Sum-rule bounds on the π polarizability of o-quinone methide

o-Quinone methide, C₇H₆O, is the planar ring C(O)–C(CH₂)–CH–CH–CH–CH, numbered 1 to 6 in that order, with O7 on C1 and C8 on C2. The ring atoms lie on a circle in the yz plane, with z pointing from its centre to C1 and numbers increasing from +z towards +y, and outside bonds are radial (120° angles within substituents). It has C1–C2 = 1.51, C2–C3 = 1.46, C3–C4 = 1.36, C4–C5 = 1.45, C5–C6 = 1.36, C6–C1 = 1.47, C1–O7 = 1.23, C2–C8 = 1.35 and C–H = 1.09 Å. Ĥ is the Coulomb Hamiltonian of 8 π electrons (48 more are frozen) in 8 orbitals: π₁² π₂² π₃² π₄² of Hartree–Fock (RHF) in cc-pVDZ, and the 4 virtual π combinations closest to the STO-3G space. Its rounded integrals define a finite-basis problem, not the continuum one. Energies are in Eh, with totals counted from E(RHF) = −343.417 Eh. The Fock levels are π₁ −0.551, π₂ −0.462 (28% on O7), π₃ −0.402, π₄ −0.309, π₅ 0.112 (28% on C8), π₆ 0.273 (29% on C1), π₇ 0.286 (27% on C5) and π₈ 0.456 (19% each on C1 and C2). Percentages are uncertified weights of orbitals on atoms and, below, of vectors in excitations i → a of the RHF determinant (only the largest are listed).

ψ is the lowest of 1764 ¹A′ states (in Cs). An excited state n, at ω above it, has strength s = |⟨n|Z|ψ⟩|², where Z sums the electrons' coordinates. Bound α_zz = 2Σs/ω, and likewise α_yy, in atomic units, from the sums m_k = Σsωᵏ, which are expectation values in ψ, and a sharp floor under ω. Bounds are rounded outwards. Widths are taken from the printed bounds; other table entries, intermediate steps and diagnostics use unrounded values.

Z takes ψ into 1763 excited ¹A′ states, as 27% π₄ → π₇, 21% π₃ → π₅ and 13% π₂ → π₅. The lowest (43% π₄ → π₅) has ω ≥ Δ = 0.250. Both ψ and Δ come from an untimed diagonalization, and are then verified. The sums are m₀ = 5.94184, m₁ = 2.57212, m₂ = 1.15880 and m₃ = 0.552310. Putting every ω at Δ gives Unsöld's α_zz ≤ 2m₀/Δ = 11.884/0.250 ≈ 47.6. The mean is a₁ = m₁/m₀ = 0.43288, so by convexity α_zz ≥ 11.884/0.43288 ≈ 27.4. With the variance b₁² = m₂/m₀ − a₁² ≈ 0.00764, the worst case is a 2×2 matrix with elements a₁, b₁ and a* that has one level at Δ. That needs a* = 0.250 + 0.00764/(0.43288 − 0.250) ≈ 0.2918, so α_zz ≤ 11.884/(0.43288 − 0.00764/0.2918) ≈ 29.3. From m₃ the true element is a₂ ≈ 0.6841, and 11.884/(0.43288 − 0.00764/0.6841) > 28.17 is a lower bound again. In general the sums through m_2k fix k Lanczos steps, and α_zz = 2m₀/(a₁ − b₁²/(a₂ − b₂²/…)). As the derivatives of 1/ω alternate in sign, this is too low when cut off after a_k (Gauss), and too high when closed by the a* that puts a pole at Δ (Radau):
k | a_k | b_k | a* | α_zz ≥ | ≤ | width/middle
1 | 0.4329 | 0.08739 | 0.2918 | 27.4 | 29.3 | 6.7%
2 | 0.6841 | 0.3277 | 0.5238 | 28.17 | 28.51 | 1.2%
3 | 0.9005 | 0.4024 | 0.6799 | 28.337 | 28.413 | 0.27%
4 | 1.052 | 0.4655 | 0.8327 | 28.379 | 28.399 | 0.070%
5 | 1.237 | 0.5371 | 0.9640 | 28.3903 | 28.3953 | 0.018%

The 5 steps take 22 ms. At k = 2, Gauss puts the rounded strengths 5.410 at 0.405 and 0.532 at 0.711, and Radau 0.510 at 0.250, 5.327 at 0.440 and 0.105 at 0.950. The uncertified spectrum's main lines are 0.225 at 0.251 (43% π₄ → π₅), 3.89 at 0.416 (26% π₄ → π₆) and 0.369 at 0.492 (34% π₃ → π₆). Radau's pole at Δ gives 14% of its bound, and the real level 6.3% of α_zz. The upper side has 33% of the unrounded slack. The oscillator strengths sum to 2m₁ = 5.14, against 8 active electrons.

Y takes ψ into 1763 excited ¹A′ states, as 33% π₄ → π₅, 17% π₃ → π₅ and 12% π₄ → π₆. The lowest (43% π₄ → π₅) has ω ≥ Δ = 0.250. Here m₀ = 5.081, so α_yy ≤ 10.16/0.250 ≈ 40.7, and then:
k | a_k | b_k | a* | α_yy ≥ | ≤ | width/middle
1 | 0.4025 | 0.1074 | 0.3256 | 25.2 | 27.7 | 9.5%
2 | 0.5263 | 0.2582 | 0.5823 | 26.70 | 27.14 | 1.6%
3 | 0.9478 | 0.4009 | 0.6898 | 26.939 | 27.036 | 0.36%
4 | 1.153 | 0.4813 | 0.7499 | 26.989 | 27.013 | 0.089%

By each table's last row, the difference α_zz − α_yy lies in [1.3773, 1.4063], and its sign is settled at k = 2. At a frequency ν < 0.250, 2/ω becomes 1/(ω − ν) + 1/(ω + ν). At k = 5, the ν² coefficient of α_zz lies in [179.5, 180.6], and α_zz(ν) in:
ν | k = 1 | k = 2 | k = 5
0.075 | [28.3, 30.7] | [29.14, 29.64] | [29.444, 29.458]
0.15 | [31.1, 36.5] | [32.4, 34.0] | [33.27, 33.39]
0.23 | [38.2, 84.2] | [41.0, 60.1] | [45.7, 51.3]